Limits on short-range order in an alloy on the rhombohedral lattice of chains

The infinite rhombohedral lattice of chains consists of the integer points (x, y, z) with x − y ≡ z mod 3, with metric R² = 10x² + 10xy + 10y² + z². A fraction θ of the sites hold solute atoms (n = 1), and the rest host atoms (n = 0). Each symmetry class of pairs has a mean P = ⟨nᵢnⱼ⟩ and a Warren–Cowley parameter α = (P − θ²)/(θ − θ²).

class | R² | example | pairs per site
1 | 9 | (0,0,0) to (0,0,3) | 1
2 | 11 | (0,0,0) to (1,0,1) | 3
3 | 14 | (0,0,0) to (0,1,2) | 3
4 | 26 | (0,0,0) to (1,0,4) | 3

Bound α₄ from both sides, over all arrangements with (θ, α₁, α₂, α₃) = (1/2, −0.7, −0.9, 0.8), (1/3, 0.15, −0.2, −0.3) or (1/2, −0.9, −0.9, 0.8).

An inequality that holds in every state of a small cluster can be averaged over all the cluster's symmetry images. That makes it a linear constraint on the moments (θ, P₁, P₂, P₃, P₄) in any configuration, periodic or not. Below, a, b, c, … are the values on a cluster's sites, in order, and brackets give the classes of their pairs. Coexisting domains of periodic structures attain any weighted mean of their moments.

For (1/2, −0.7, −0.9, 0.8), P = (1 + α)/4.
Trivially P₁ ≥ 0, so α₁ ≥ −1. Let I be solute atoms only where x + z ≡ 0 mod 2 (2-site cell, space group C2/m), with moments (1/2, 0, 1/3, 1/6, 1/6). Pure I attains it.
On the pair a (0,0,0), b (0,0,3) [in class 1], L₁ = ⟨a(1−b)⟩ = θ − P₁ ≥ 0.
P₁ = θ − L₁ ≤ 1/2, so α₁ ≤ 1. Let II be the pure host, with moments (0, 0, 0, 0, 0). Let III be the pure solute, with moments (1, 1, 1, 1, 1). The mixture (1/2) II + (1/2) III attains it.

Now fix α₁ = −0.7, so that P₁ = 3/40.
On the triangle a (0,0,0), b (1,0,1), c (0,0,3) [ac in class 1; ab in 2; bc in 3], the integer N = a+b−c has ⟨N⟩ = θ and ⟨N²⟩ = 3θ − 2P₁ + 2P₂ − 2P₃, so N(N−1) ≥ 0 gives L₂ = θ − P₁ + P₂ − P₃ ≥ 0.
On (0,0,0), (1,0,1), (0,1,2) [ab, bc in 2; ac in 3], (a+b+c−1)(a+b+c−2) ≥ 0 gives L₃ = 1 − 3θ + 2P₂ + P₃ ≥ 0.
P₂ = (2θ + P₁ + L₂ + L₃ − 1)/3 ≥ 1/40, so α₂ ≥ −9/10. Let IV be solute atoms only where z ≡ 0 mod 2 (2-site cell, space group R-3m), with moments (1/2, 0, 0, 1/2, 1/2). Let V be solute atoms only where y ≡ 0 mod 2 (2-site cell, space group P2/m), with moments (1/2, 1/2, 1/6, 1/6, 1/6). The mixture (17/20) IV + (3/20) V attains it.
On the sites of L₂, (a−b+c)(a−b+c−1) ≥ 0 gives L₄ = θ + P₁ − P₂ − P₃ ≥ 0.
On the sites of L₃, (a−b+c)(a−b+c−1) ≥ 0 gives L₅ = θ − 2P₂ + P₃ ≥ 0.
P₂ = (2θ + P₁ − L₄ − L₅)/3 ≤ 43/120, so α₂ ≤ 13/30. The mixture (3/40) II + (17/20) I + (3/40) III attains it.

Now fix α₂ = −0.9, so that P₁ = 3/40 and P₂ = 1/40.
P₃ = 3θ + L₃ − 1 − 2P₂ ≥ 9/20, so α₃ ≥ 4/5. The mixture (17/20) IV + (3/20) V attains it.
P₃ = θ − P₁ + P₂ − L₂ ≤ 9/20, so α₃ ≤ 4/5. The mixture (17/20) IV + (3/20) V attains it.

Now fix α₃ = 0.8, so that P₁ = 3/40, P₂ = 1/40 and P₃ = 9/20.
On (1,0,−2), (0,0,0), (0,1,2) [ab, bc in 3; ac in 4], (a−b+c)(a−b+c−1) ≥ 0 gives L₆ = θ − 2P₃ + P₄ ≥ 0.
P₄ = 2P₃ + L₆ − θ ≥ 2/5, so α₄ ≥ 3/5. Let VI be solute atoms only where z ≡ 0, 1, 3, 6 mod 8 (8-site cell, space group R-3m), with moments (1/2, 3/8, 1/8, 1/4, 0). The mixture (4/5) IV + (1/5) VI attains it.
On (0,0,−3), (0,0,0), (1,0,1) [ab in 1; bc in 2; ac in 4], (b+c−a)(b+c−a−1) ≥ 0 gives L₇ = θ − P₁ + P₂ − P₄ ≥ 0.
P₄ = θ − P₁ + P₂ − L₇ ≤ 9/20, so α₄ ≤ 4/5. The mixture (17/20) IV + (3/20) V attains it. These bounds on α₄ span 10% of a lone pair's range, −1 to 1. They rule out α₄ = 0.

For (1/3, 0.15, −0.2, −0.3), P = (1 + 2α)/9, so P₁ = 13/90, P₂ = 1/15 and P₃ = 2/45.
Trivially P₄ ≥ 0, so α₄ ≥ −1/2. Let VII be solute atoms only where z ≡ 0, 2 mod 7 (7-site cell, space group R-3m), with moments (2/7, 0, 0, 1/7, 0). Let VIII be solute atoms only where z ≡ 0, 1 mod 6 (6-site cell, space group P-3m1), with moments (1/3, 0, 1/6, 0, 0). Let IX be solute atoms only where z ≡ 0 mod 3 (3-site cell, space group P-3m1), with moments (1/3, 1/3, 0, 0, 0). Let X be solute atoms only where z ≡ 0, 2 mod 5 (5-site cell, space group R-3m), with moments (2/5, 1/5, 0, 1/5, 0). Let XI be solute atoms only where z ≡ 0, 1, 2, 3 mod 8 (8-site cell, space group R-3m), with moments (1/2, 1/8, 3/8, 1/4, 0). The mixture (7/40) VII + (7/20) VIII + (23/60) IX + (5/72) X + (1/45) XI attains it.
P₄ = θ − P₁ + P₂ − L₇ ≤ 23/90, so α₄ ≤ 13/20. Let XII be solute atoms only where z ≡ 0 mod 4 (4-site cell, space group R-3m), with moments (1/4, 0, 0, 0, 1/4). Let XIII be solute atoms only where z ≡ 0, 1 mod 4 (4-site cell, space group R-3m), with moments (1/2, 1/4, 1/4, 0, 1/2). The mixture (1/10) II + (14/45) XII + (7/30) IX + (4/45) IV + (4/15) XIII attains it. These bounds on α₄ span 77% of a lone pair's range, −1/2 to 1.

For (1/2, −0.9, −0.9, 0.8), P = (1 + α)/4, so P₁ = 1/40, P₂ = 1/40 and P₃ = 9/20.
On a (0,1,−1), b (0,0,0), c (1,0,1), d (0,1,2), e (0,0,3) [ad, be in 1; ab, bc, cd, de in 2; ac, bd, ce in 3; ae in 4], N = a+b+c+d+e has ⟨N⟩ = 5θ and ⟨N²⟩ = 5θ + 4P₁ + 8P₂ + 6P₃ + 2P₄, so (N−2)(N−3) ≥ 0 gives L₈ = 3 − 10θ + 2P₁ + 4P₂ + 3P₃ + P₄ ≥ 0.
P₄ = 10θ + L₈ − 3 − 2P₁ − 4P₂ − 3P₃ ≥ 1/2, so α₄ ≥ 1. The mixture (9/10) IV + (1/10) XIII attains it.
P₄ = θ − P₁ + P₂ − L₇ ≤ 1/2, so α₄ ≤ 1. The mixture (9/10) IV + (1/10) XIII attains it. That forces α₄ = 1.

The searches whose results were kept took 0.01 s, with candidate clusters and inequalities already listed.